Building the Kantorovich potential of three electrons on 10 sites of a honeycomb lattice

A finite lattice model has three electrons, at most one per site. Along two unit vectors at 60°, the sites are A (3,0), B (4,0), C (1,1), D (2,1), E (0,2), F (2,2), G (3,2), H (0,3), J (1,3), K (3,3):

      A B
   C D
  E   F G
   H J   K

The Coulomb pair energy 100/r is rounded to w = 100, 58, 50, 38, 33, 29, 28 at squared distances r² = 1, 3, 4, 7, 9, 12, 13. The mean occupations are ρ = A 0.2, B 0.2, C 0.2, D 0.2, E 0.1, F 0.4, G 0.9, H 0.2, J 0.2, K 0.4. A plan is a mixture of configurations (lists of occupied sites) with these means, and V is the least mean repulsion of any plan. No quantum state with these occupations has less.

The pair energies are
    B  C   D   E   F   G   H   J   K
A 100 58 100  38  58  50  33  38  33
B     38  58  29  50  58  28  33  38
C        100 100  58  38  58  50  29
D             58 100  58  50  58  38
E                 50  33 100  58  28
F                    100  58 100  58
G                         38  58 100
H                            100  33
J                                 50

Given any potential u on the sites, call a configuration's repulsion minus its sum of u its net energy. If c is the lowest of the 120 net energies, averaging gives V ≥ c + Σ u_i ρ_i. Start from the Fermi–Amaldi potential, 2/3 of Σ_{j≠i} w_ij ρ_j, rounded: u = A 101, B 94, C 93, D 124, E 92, F 135, G 96, H 90, J 116, K 107. The lowest is AJK, with c = 121 − 101 − 116 − 107 = −203, so V ≥ −203 + 316 = 113.

If every lowest configuration has at most k electrons in a set S, but ρ(S) > k, raising u on S by δ gains δ(ρ(S) − k), until a fuller configuration ties. Each step scans many sets for an S with a large gain. It lists the configurations that are lowest, then one that ties with them soonest and its present net energy.
1. S = G has ρ = 0.9 but gets none from AJK. AEG has 1 there, at 121 − 101 − 92 − 96 = −168, so δ = 35. Now u = (101, 94, 93, 124, 92, 135, 131, 90, 116, 107), c = −203, V ≥ 144.5.
2. S = GK has ρ = 1.3 but gets 1 from AEG, AJK. EGK has 2 there, at 161 − 92 − 131 − 107 = −169, so δ = 34. Now u = (101, 94, 93, 124, 92, 135, 165, 90, 116, 141), c = −237, V ≥ 154.7.
3. S = FG has ρ = 1.3 but gets at most 1 from AEG, AJK, EGK. EFG has 2 there, at 183 − 92 − 135 − 165 = −209, so δ = 28. Now u = (101, 94, 93, 124, 92, 163, 193, 90, 116, 141), c = −265, V ≥ 163.1.
4. S = BFGHJK has ρ = 2.3 but gets at most 2 from AEG, EFG, EGK. BGJ has 3 there, at 149 − 94 − 193 − 116 = −254, so δ = 11. Now u = (101, 105, 93, 124, 92, 174, 204, 101, 127, 152), c = −287, V ≥ 166.4.
5. S = CD has ρ = 0.4 but gets none from BGJ, EFG, EGK. DGK has 1 there, at 196 − 124 − 204 − 152 = −284, so δ = 3. Now u = (101, 105, 96, 127, 92, 174, 204, 101, 127, 152), c = −287, V ≥ 167.6.
6. S = ABCDFG has ρ = 2.1 but gets at most 2 from BGJ, DGK, EFG, EGK. CFG has 3 there, at 196 − 96 − 174 − 204 = −278, so δ = 9. Now u = (110, 114, 105, 136, 92, 183, 213, 101, 127, 152), c = −305, V ≥ 168.5.
7. S = AH has ρ = 0.4 but gets none from BGJ, CFG, DGK, EFG. AGH has 2 there, at 121 − 110 − 213 − 101 = −303, so δ = 2/2 = 1. Now u = (111, 114, 105, 136, 92, 183, 213, 102, 127, 152), c = −305, V ≥ 168.9.
8. S = FHJK has ρ = 1.2 but gets 1 from AGH, AGJ, BGH, BGJ, CFG, DGH, DGK, EFG. BFK has 2 there, at 146 − 114 − 183 − 152 = −303, so δ = 2. Now u = (111, 114, 105, 136, 92, 185, 213, 104, 129, 154), c = −307, V ≥ 169.3.
9. S = CEHJK has ρ = 1.1 but gets 1 from AGH, AGJ, BFK, BGH, BGJ, CFG, DGH, DGK, EFG. CGK has 2 there, at 167 − 105 − 213 − 154 = −305, so δ = 2. Now u = (111, 114, 107, 136, 94, 185, 213, 106, 131, 156), c = −309, V ≥ 169.5.
10. S = FGHJK has ρ = 2.1 but gets 2 from AGH, AGJ, BFK, BGH, BGJ, CFG, CGK, DGH, DGK, EFG. FGH has 3 there, at 196 − 185 − 213 − 106 = −308, so δ = 1. Now u = (111, 114, 107, 136, 94, 186, 214, 107, 132, 157), c = −311, V ≥ 169.6.

The lowest configurations can now be mixed into ρ, and such a plan attains the bound:
probability | configuration | repulsion | sum of u
0.2 | AGJ | 50 + 38 + 58 = 146 | 457
0.2 | DGK | 58 + 38 + 100 = 196 | 507
0.1 | BFK | 50 + 38 + 58 = 146 | 457
0.1 | BGH | 58 + 28 + 38 = 124 | 435
0.1 | CFG | 58 + 38 + 100 = 196 | 507
0.1 | CGK | 38 + 29 + 100 = 167 | 478
0.1 | EFG | 50 + 33 + 100 = 183 | 494
0.1 | FGH | 100 + 58 + 38 = 196 | 507
Hence V = 0.2·146 + 0.2·196 + 0.1·146 + 0.1·124 + 0.1·196 + 0.1·167 + 0.1·183 + 0.1·196 = 169.6, which is 67.11 below the mean field, Σ_{i<j} w_ij ρ_i ρ_j = 236.71. Relative to that 67.11, the gap was 84% initially, 22% after step 2, 3.0% after step 5, 0.45% after step 8 and 0.15% after step 9.